Choosing N-representability conditions beyond P, Q and G: 8 electrons in 7 orbitals of [O=CH···H···AlH₂]⁻ with H1 1.15 Å from C and 2.25 Å from Al

The reacting complex [O=CH···H···AlH₂]⁻, with H1 1.15 Å from C and 2.25 Å from Al, in a straight line. It lies in the xy plane. Bond lengths in Å: Al–H7 1.55. We keep 8 electrons in 7 localized RHF/6-31G orbitals, and freeze the other 24. Filled in the mean field: 1 = σ(Al–H7), 2 = sp(Al), 3 = p(O), 4 = σ(H1–C). Empty: 5 = pz(Al), 6 = σ*(Al–H7), 7 = σ*(H1–C).

H = Σ h_pq E_pq + ½ Σ (pq|rs)(E_pq E_rs − δ_qr E_ps), where E_pq = a_p†a_q + b_p†b_q, and a and b annihilate up and down electrons. Our bounds are for this finite model, defined by these rounded integrals, with h_pq = h_qp, (pq|rs) = (qp|rs) = (rs|pq) and all others zero. Repulsion integrals under 5 were replaced by their mean field. All energies are in millihartree.
h11 = −1790, h22 = −1730, h33 = −2257, h44 = −2648, h55 = −1400, h66 = −1244, h77 = −1717, h12 = −95, h13 = −1, h14 = 10, h16 = 46, h17 = 53, h23 = 35, h24 = −75, h26 = −61, h27 = −145, h34 = −80, h36 = 5, h37 = 27, h46 = 1, h47 = −5, h67 = 48
(11|11) = 533, (11|22) = 239, (11|33) = 112, (11|44) = 147, (11|55) = 270, (11|66) = 447, (11|77) = 165, (22|22) = 352, (22|33) = 159, (22|44) = 262, (22|55) = 285, (22|66) = 263, (22|77) = 286, (33|33) = 753, (33|44) = 308, (33|55) = 124, (33|66) = 119, (33|77) = 301, (44|44) = 700, (44|55) = 178, (44|66) = 166, (44|77) = 625, (55|55) = 312, (55|66) = 278, (55|77) = 197, (66|66) = 415, (66|77) = 185, (77|77) = 628
(12|12) = 8, (15|15) = 16, (16|16) = 112, (24|24) = 9, (25|25) = 46, (26|26) = 26, (27|27) = 27, (37|37) = 16, (47|47) = 152, (56|56) = 21
(11|12) = 13, (11|14) = 5, (11|16) = −121, (11|17) = 6, (11|26) = 42, (11|27) = −26, (11|37) = −6, (11|46) = −6, (11|47) = 18, (11|67) = −9, (22|12) = 10, (22|16) = 26, (22|17) = −8, (22|24) = 14, (22|27) = −11, (22|34) = −7, (22|37) = −15, (22|47) = 42, (33|16) = 5, (33|17) = −6, (33|24) = −9, (33|27) = 33, (33|34) = 18, (33|36) = −5, (33|37) = 67, (33|47) = −48, (44|14) = −6, (44|16) = 13, (44|17) = −16, (44|23) = −10, (44|24) = −7, (44|26) = −8, (44|27) = 88, (44|34) = −9, (44|37) = −35, (44|46) = 11, (44|47) = −20, (44|67) = −5, (55|12) = 13, (55|16) = 23, (55|26) = 13, (55|27) = −26, (55|37) = −8, (55|47) = 24, (66|12) = 9, (66|16) = −89, (66|26) = 26, (66|27) = −25, (66|37) = −7, (66|46) = −5, (66|47) = 22, (66|67) = −6, (77|14) = −7, (77|16) = 16, (77|17) = −16, (77|23) = −11, (77|24) = 9, (77|26) = −7, (77|27) = 83, (77|34) = −13, (77|37) = −37, (77|46) = 9, (77|47) = 42
(12|16) = 7, (12|26) = 12, (15|25) = 14, (15|56) = 16, (16|26) = −10, (24|47) = 33, (25|56) = 16, (25|57) = −12, (26|67) = −7, (27|37) = −6, (34|47) = −17, (37|47) = −13

How cheaply can we bound the energy E of the lowest singlet to within 0.3? The variational 2-RDM (two-electron reduced density matrix) lower bound, or bootstrap, is a semidefinite program. Its unknowns are the one- and two-body moments (expectation values), and it minimizes ⟨H⟩ under conditions that the true state meets. The moments that it finds, the minimizer, need not be those of any state. They can be taken real, and averaged over spin rotations and the changes of orbitals' signs that leave H unchanged. We start with the sum rules ⟨N⟩ = 8, ⟨E_pq N⟩ = 8⟨E_pq⟩ and ⟨S²⟩ = 0, and with ⟨O†O⟩ ≥ 0 for every O that removes two electrons (the P condition), adds two (Q) or moves one (G). At each step we try further conditions, going on to larger ones, up to a limit, if none gains much. We shortlist them by their results, and from that list keep the cheapest that meets the target, or else the cheapest that gains at least nine tenths as much as the best.

For orbital 1, say, α1 = a1†a1, β1 = b1†b1, α1′ = 1 − α1, n1 = E11, and m1 = 2 − n1. A configuration lists the number of electrons in each orbital. The upper bound comes from a trial state, here the lowest singlet eigenvector, at −9672.371. Its main configurations, with their weights rounded down, are 2222000 94.7%, 2022200 3.2%, 0222020 0.93%, 2220002 0.65%, 2121200 0.10%, 1122020 0.07%. Numbers are computed in floating point unless they are called proved. Proved bounds are rounded outwards. Unproved energies and gains can be off by 1 in their last digit, as we round them so that they add up. Working uses the printed numbers, an expectation value given without working uses the unrounded moments, and a 0 may be a small number rounded.

Step 1. P, Q and G give −9675.204, which leaves a gap of 2.833. We show a few of the moments, rounded, in units of 10⁻⁴. We mostly pick ones that differ a lot from the trial state's, or that a test below depends on.
moment | meaning | trial state | minimizer
m2 | holes in sp(Al) | 702 | 905
n5 | electrons in pz(Al) | 695 | 919
m1m2 | holes in σ(Al–H7) times holes in sp(Al) | 23 | 293
m1n5 | holes in σ(Al–H7) times electrons in pz(Al) | 25 | 301
m1n6 | holes in σ(Al–H7) times electrons in σ*(Al–H7) | 406 | 489
E52² | a pair from sp(Al) to pz(Al) | −3574 | −3846
E61² | a pair from σ(Al–H7) to σ*(Al–H7) | −1965 | −2126
Against the trial state, the minimizer changes the terms of H that move no electrons by +5.50. Among the others, it saves most on moving a pair from σ(Al–H7) to σ*(Al–H7) (−1.81), then a pair from sp(Al) to pz(Al) (−1.25), then an electron from sp(Al) to σ(H1–C) (−0.85).
With K = n5 + n6 + n7 electrons excited, ⟨K(K − 1)⟩/⟨K⟩ would be 1 for double excitations alone. It is 1.05 in the trial state and 1.68 in the minimizer, whose excitations come in larger bunches.

To find the numbered tests, we scan thousands of simple inequalities at the minimizer, and pick a few that it breaks, favouring short ones with a large estimated gain.

Erdahl's T1 condition is ⟨O†O + OO†⟩ ≥ 0 for any sum O of products of three annihilators. The three-body terms cancel.
(1) This tests the spins and occupations of σ(Al–H7), pz(Al) and σ*(Al–H7) with the T1 operators u = a1b5a6, v = a1a2b5 and w = b1a5a6, writing (u,v) for ⟨u†v + vu†⟩.
(u,u) = ⟨α1β5α6 + α1′β5′α6′⟩ = ⟨α1′ − α1′β5 − α1′α6 + β5α6⟩ = 128 − 75 − 122 + 36 = −33, which is already impossible
(v,v) = ⟨α1α2β5 + α1′α2′β5′⟩ = ⟨β5 + α1′α2′ − α1′β5 − α2′β5⟩ = 459 + 71 − 75 − 424 = 31
(w,w) = ⟨β1α5α6 + β1′α5′α6′⟩ = ⟨β1′ − β1′α5 − β1′α6 + α5α6⟩ = 128 − 75 − 122 + 35 = −34, which is already impossible
(u,v) = ⟨a6†a2α1′ − a6†a2β5⟩ = 4 − (−19) = 23
(u,w) = ⟨−a1†b5†b1a5⟩ = −1
(v,w) = 0
For O = 2u − v + w, (O,O) = 4(−33) + 31 + (−34) − 4(23) + 4(−1) − 2(0) = −231, which is impossible. The trial state gives 6.4.

(2) X = α5 + α6 − α1′ takes integer values, so X(X − 1) ≥ 0.
⟨½X(X − 1)⟩ = ⟨α1′ − α1′α5 − α1′α6 + α5α6⟩ = 128 − 76 − 122 + 35 = −35, which is impossible. The trial state gives 0.1.

T2 is like T1, but for products of a creator followed by two annihilators. Braces limit O to some orbitals. Three sets in braces give the orbitals for each of O's three factors. Doublet or quartet limits O to that spin. We can ask that a few orbitals have a positive reduced density matrix, with only the electron numbers and spins that the other orbitals can complete. Its higher moments are new unknowns, shared with any other condition on those orbitals.
A condition's cost is its number of Lagrange multipliers: one for an equation or inequality, and r(r + 1)/2 for each spin block with r rows, which makes 3724 for P, Q and G. Its least eigenvalue is that of its matrix at the current minimizer, in the moments' units, with a row for each distinct product of operators. Its gain is the rise in the bound when we add it and solve again. A density matrix has a row for each allowed state. Higher moments are chosen to make the least eigenvalue as large as possible, even where kept conditions share them.
To search for good orbitals for a type of condition, we estimate the gains of many choices, solve with up to three of the most promising, and list the best. Other candidates may just take the orbitals of a numbered test. In all we solve with 18 conditions, and list 9.
condition | cost | least eigenvalue | gain
(1) alone | 1 | – | 0.551
(2) for every choice of orbitals | 35 | – | 0.556
density matrix of {1,5,6} | 105 | −2.4 | 1.394
density matrix of {1,2,6} | 105 | −4.0 | 1.609
quartet T1 on {1,2,4,5,6,7} | 210 | −41 | 0.809
T1 on {1,2,5,6} | 220 | −55 | 1.689
T2 on {1,2,6} | 423 | −55 | 1.332
T1 on {1,2,5}{1,5,6}{2,4,5,6} | 650 | −55 | 1.779
T2 on {1,2,5}†{1,2}{1,5,6} | 681 | −56 | 1.230
We keep the density matrix of {1,2,6}, and the gap falls to 1.224.

Step 2.
moment | meaning | trial state | minimizer
m2n7 | holes in sp(Al) times electrons in σ*(H1–C) | 23 | 173
m4n7 | holes in σ(H1–C) times electrons in σ*(H1–C) | 283 | 300
n5n7 | electrons in pz(Al) times electrons in σ*(H1–C) | 13 | 182
E72 | an electron from sp(Al) to σ*(H1–C) | −142 | −98
E52² | a pair from sp(Al) to pz(Al) | −3574 | −3756
⟨K(K − 1)⟩/⟨K⟩ is 1.46, against 1.05 in the trial state.

(3) X = α2′ + α4′ − α7 takes integer values, so X(X − 1) ≥ 0.
⟨½X(X − 1)⟩ = ⟨α7 + α2′α4′ − α2′α7 − α4′α7⟩ = 81 + 28 − 44 − 75 = −10, which is impossible. The trial state gives 1.9.

We solve with 13 conditions, and list 6.
condition | cost | least eigenvalue | gain
(3) for every choice of orbitals | 35 | – | 0.148
T2 on {1,2,7} | 423 | −26 | 0.224
quartet T1 | 630 | −16 | 0.365
quartet T2 on {1,2,5,7}†{1,4,5,7}{2,4,5,7} | 820 | −28 | 0.536
doublet T2 on {1,7}†{4,5,7}{1,2,4,5,7} | 903 | −24 | 0.294
T1 on {1,2,7}{2,4,5}{2,4,5,6} | 981 | −24 | 0.627
We keep T1 on {1,2,7}{2,4,5}{2,4,5,6}, and the gap falls to 0.597.

Step 3. The unit is now 10⁻⁵.
moment | meaning | trial state | minimizer
m2n7 | holes in sp(Al) times electrons in σ*(H1–C) | 228 | 729
m4n6 | holes in σ(H1–C) times electrons in σ*(Al–H7) | 38 | 986
m4n7 | holes in σ(H1–C) times electrons in σ*(H1–C) | 2826 | 2924
n6n7 | electrons in σ*(Al–H7) times electrons in σ*(H1–C) | 35 | 1004
E52² | a pair from sp(Al) to pz(Al) | −35744 | −36571
⟨K(K − 1)⟩/⟨K⟩ is 1.30, against 1.05 in the trial state.

(4) This tests the amplitude for moving an electron from sp(Al) to σ*(H1–C) with the T1 operators u = a2a4b7, v = a4a7b7, w = a2a3b7 and x = a4a5b5.
(u,u) = ⟨α2α4β7 + α2′α4′β7′⟩ = ⟨β7 + α2′α4′ − α2′β7 − α4′β7⟩ = 27
(v,v) = ⟨α4α7β7 + α4′α7′β7′⟩ = ⟨α4′ − α4′α7 − α4′β7 + α7β7⟩ = 118
(w,w) = ⟨α2α3β7 + α2′α3′β7′⟩ = ⟨β7 + α2′α3′ − α2′β7 − α3′β7⟩ = 598
(x,x) = ⟨α4α5β5 + α4′α5′β5′⟩ = ⟨α4′ − α4′α5 − α4′β5 + α5β5⟩ = 4124
(u,v) = ⟨a7†a2α4′ − a7†a2β7⟩ = 43
(u,w) = ⟨−a4†a3α2′ + a4†a3β7⟩ = 88
(u,x) = ⟨−a5†b5†b7a2⟩ = −195
(v,w) = ⟨a4†a7†a3a2⟩ = −14
(v,x) = ⟨a7†b7†b5a5⟩ = 358
(w,x) = 0
For O = 12u − 6v − 2w + x, (O,O) = 144(27) + 36(118) + 4(598) + 4124 − 144(43) − 48(88) + 24(−195) + 24(−14) − 12(358) − 4(0) = −5076, which is impossible. The trial state gives 2558. Mixing in 5076/7634 ≈ 66% of the trial state would repair it, so alone it can close at most that much of the gap.

We solve with 11 conditions, and list 7.
condition | cost | least eigenvalue | gain
(4) alone | 1 | – | 0.032
T1 on {3,4}{5,7}{2,5,7} | 157 | −46 | 0.044
T2 on {1,2,4,7}†{4}{2,4,7} | 246 | −50 | 0.092
T2 on {2,4,7} | 423 | −34 | 0.082
quartet T1 | 630 | −17 | 0.023
T1 on {1,2,7}{2,4,6}{1,4,6,7} | 721 | −60 | 0.090
quartet T2 on {1,2,5,7}†{1,4,5,7}{2,4,5,7} | 820 | −75 | 0.180
The last addition has cut the gain of quartet T1 from 0.365 to 0.023. We keep quartet T2 on {1,2,5,7}†{1,4,5,7}{2,4,5,7}, and the gap falls to 0.417.

Step 4.
moment | meaning | trial state | minimizer
m2n7 | holes in sp(Al) times electrons in σ*(H1–C) | 228 | 480
m4n6 | holes in σ(H1–C) times electrons in σ*(Al–H7) | 38 | 595
m4n7 | holes in σ(H1–C) times electrons in σ*(H1–C) | 2826 | 2902
n6n7 | electrons in σ*(Al–H7) times electrons in σ*(H1–C) | 35 | 650
E52² | a pair from sp(Al) to pz(Al) | −35744 | −36425
Against the trial state, the minimizer changes the terms of H that move no electrons by +1.34. Among the others, it saves most on moving a pair from sp(Al) to pz(Al) (−0.31), then a pair from σ(Al–H7) to σ*(Al–H7) (−0.17), then a pair from sp(Al) to σ*(H1–C) (−0.17).

(5) This tests the amplitude for moving an electron from p(O) to σ(H1–C) with the T1 operators u = a2a4b7, v = a2a3b7, w = a2a7b7 and x = a4a5b5.
(u,u) = ⟨α2α4β7 + α2′α4′β7′⟩ = ⟨β7 + α2′α4′ − α2′β7 − α4′β7⟩ = 22
(v,v) = ⟨α2α3β7 + α2′α3′β7′⟩ = ⟨β7 + α2′α3′ − α2′β7 − α3′β7⟩ = 658
(w,w) = ⟨α2α7β7 + α2′α7′β7′⟩ = ⟨α2′ − α2′α7 − α2′β7 + α7β7⟩ = 4200
(x,x) = ⟨α4α5β5 + α4′α5′β5′⟩ = ⟨α4′ − α4′α5 − α4′β5 + α5β5⟩ = 4183
(u,v) = ⟨−a4†a3α2′ + a4†a3β7⟩ = 85
(u,w) = ⟨−a7†a4α2′ + a7†a4β7⟩ = −220
(u,x) = ⟨−a5†b5†b7a2⟩ = −181
(v,w) = ⟨−a7†a3α2′ + a7†a3β7⟩ = 141
(v,x) = 0
(w,x) = 0
For O = 20u − 3v + w + x, (O,O) = 400(22) + 9(658) + 4200 + 4183 − 120(85) + 40(−220) + 40(−181) − 6(141) − 6(0) + 2(0) = −3981, which is impossible. The trial state gives 2487. So alone it can close at most 3981/6468 ≈ 62% of the gap.

We solve with 14 conditions, and list 8.
condition | cost | least eigenvalue | gain
(5) alone | 1 | – | 0.018
T2 on {6,7} | 39 | −14 | 0.002
T1 on {2,5}{5,7}{3,4,7} | 218 | −17 | 0.041
doublet T2 on {2,4,7}†{2,4}{4,7} | 231 | −8.8 | 0.007
T2 on {1,2,4,7}†{4}{2,4,7} | 246 | −4.3 | 0.003
T1 on {1,7}{5,6}{1,2,5,6} | 289 | −8.8 | 0.019
quartet T1 | 630 | −10 | 0.015
density matrix of {2,3,4,7} | 902 | −1.2 | 0.196
We keep the density matrix of {2,3,4,7}, and the gap falls to 0.221.

T2′ extends T2 by letting each of its two squares add its own single annihilators, on any of the same orbitals, to O.
These four additions cost 2808, and meet the target. Leaving out each addition in turn would lose 0.394, 0.098, 0.080 and 0.196. For comparison, P, Q and G would leave 0.192 with all of T1 at a cost of 6958, or 0.007 with all of T2′ at a cost of 74781.

For the conditions that we kept, the Lagrange multipliers write H as a constant plus terms with nonnegative expectation values (a sum-of-squares certificate, too long to print). Rounding them and the trial state, checking in exact arithmetic and rounding the result outwards proves −9672.592 ≤ E ≤ −9672.370.
Evaluating the certificate in the trial state shows where the remaining gap is, rounded so as to add up: 0.017 in P, 0.035 in Q, 0.065 in G, 0.020 in the density matrix of {1,2,6}, 0.038 in T1 on {1,2,7}{2,4,5}{2,4,5,6}, 0.026 in quartet T2 on {1,2,5,7}†{1,4,5,7}{2,4,5,7} and 0.020 in the density matrix of {2,3,4,7}.